Symmetry sectors of spinless fermions on a triangular prism

The bonds ⟨ij⟩ are 1–2, 1–3, 1–4, 2–3, 2–5, 3–6, 4–5, 4–6, 5–6. N fermions have H = Σ [V nᵢnⱼ − t(cᵢ†cⱼ + cⱼ†cᵢ)]. Enclose the lowest eigenvalue E₀, and find its symmetry, for
  (a) N = 2; t = 1; V = 3
  (b) N = 2; t = 1; V = 2
  (c) N = 2; t = 1; V = 1

The distance from E₀ to the levels of any other sector is rounded down.

(a) Label each site by its occupation, and order the creation operators by site. A symmetry relabels them, and reordering gives a sign. Split the 15 states by their signs under the site swap (1 4)(2 5)(3 6) and the site swap (1 4)(2 6)(3 5). In a sector, the amplitudes of a few configurations fix the rest, and each row below gives Hψ at one of them.

Sector (+ +), on 110000, 100010: [[2, −2], [−2, −1]]. Each diagonal entry, less the sizes of the rest of its row, gives the start of a Gershgorin disc: 0, −3. So no level is below −3.

Sector (+ −), on 110000, 100010, 011000, 010001: [[4, −2, 1, 0], [−2, 1, 0, 1], [2, 0, 3, −2], [0, 2, −2, 0]]. Its characteristic polynomial is x⁴ − 8x³ + 7x² + 36x − 36 = (x − 6)(x − 3)(x − 1)(x + 2). The lowest root is −2.

Sector (− +), on 110000, 100010, 011000, 010010: [[4, 0, 1, 0], [0, 1, 0, −1], [2, 0, 3, 0], [0, −2, 0, 3]]. Gershgorin's discs start at 3, 0, 1, 1. So no level is below 0.

Sector (− −), on 110000, 100100, 100010, 010010, 010001: [[2, 0, 0, 0, 0], [0, 3, −4, 0, 0], [0, −1, −1, −1, −1], [0, 0, −2, 3, −2], [0, 0, −2, −2, 0]]. Its polynomial is x⁵ − 7x⁴ + x³ + 73x² − 124x + 28 = (x − 2)(x² − x − 14)(x² − 4x + 1). The factor x² − x − 14 first vanishes at 1/2 − √57/2 ≈ −3.27 and x² − 4x + 1 first vanishes at 2 − √3 ≈ 0.27. The lowest root is 1/2 − √57/2 ≈ −3.2749.

So E₀ = 1/2 − √57/2 ≈ −3.2749, in sector (− −). Every level of the other sectors is at least 0.27 higher. A bound from the fully symmetric sector alone would have been false.

(b) Split the 15 states by their signs under the site swap (1 4)(2 5)(3 6) and the site swap (1 4)(2 6)(3 5).

Sector (+ +), on 110000, 100010: [[1, −2], [−2, −1]]. Gershgorin's discs start at −1, −3. So no level is below −3.

Sector (+ −), on 110000, 100010, 011000, 010001: [[3, −2, 1, 0], [−2, 1, 0, 1], [2, 0, 2, −2], [0, 2, −2, 0]]. Its polynomial is x⁴ − 6x³ − x² + 30x − 20 = (x² − 5)(x² − 6x + 4). The factor x² − 5 first vanishes at −√5 ≈ −2.24 and x² − 6x + 4 first vanishes at 3 − √5 ≈ 0.76. The lowest root is −√5 ≈ −2.2361.

Sector (− +), on 110000, 100010, 011000, 010010: [[3, 0, 1, 0], [0, 1, 0, −1], [2, 0, 2, 0], [0, −2, 0, 2]]. Gershgorin's discs start at 2, 0, 0, 0. So no level is below 0.

Sector (− −), on 110000, 100100, 100010, 010010, 010001: [[1, 0, 0, 0, 0], [0, 2, −4, 0, 0], [0, −1, −1, −1, −1], [0, 0, −2, 2, −2], [0, 0, −2, −2, 0]]. Its polynomial is x⁵ − 4x⁴ − 9x³ + 48x² − 36x = x(x − 3)(x − 1)(x² − 12). The lowest root is −2√3 ≈ −3.4641.

So E₀ = −2√3 ≈ −3.4641, in sector (− −). Every level of the other sectors is at least 0.46 higher. A bound from the fully symmetric sector alone would have been false.

(c) Split the 15 states by their signs under the site swap (1 4)(2 5)(3 6) and the site swap (1 4)(2 6)(3 5).

Sector (+ +), on 110000, 100010: [[0, −2], [−2, −1]]. Gershgorin's discs start at −2, −3. So no level is below −3.

Sector (+ −), on 110000, 100010, 011000, 010001: [[2, −2, 1, 0], [−2, 1, 0, 1], [2, 0, 1, −2], [0, 2, −2, 0]]. Its polynomial is x⁴ − 4x³ − 7x² + 22x − 8 = (x² + x − 4)(x² − 5x + 2). The factor x² + x − 4 first vanishes at −1/2 − √17/2 ≈ −2.56 and x² − 5x + 2 first vanishes at 5/2 − √17/2 ≈ 0.44. The lowest root is −1/2 − √17/2 ≈ −2.5616.

Sector (− +), on 110000, 100010, 011000, 010010: [[2, 0, 1, 0], [0, 1, 0, −1], [2, 0, 1, 0], [0, −2, 0, 1]]. Gershgorin's discs start at 1, 0, −1, −1. So no level is below −1.

Sector (− −), on 110000, 100100, 100010, 010010, 010001: [[0, 0, 0, 0, 0], [0, 1, −4, 0, 0], [0, −1, −1, −1, −1], [0, 0, −2, 1, −2], [0, 0, −2, −2, 0]]. Its polynomial is x⁵ − x⁴ − 13x³ + 19x² + 10x = x(x² + x − 10)(x² − 2x − 1). The factor x² + x − 10 first vanishes at −1/2 − √41/2 ≈ −3.70 and x² − 2x − 1 first vanishes at 1 − √2 ≈ −0.41. The lowest root is −1/2 − √41/2 ≈ −3.7016.

So E₀ = −1/2 − √41/2 ≈ −3.7016, in sector (− −). Every level of the other sectors is at least 0.70 higher. A bound from the fully symmetric sector alone would have been false.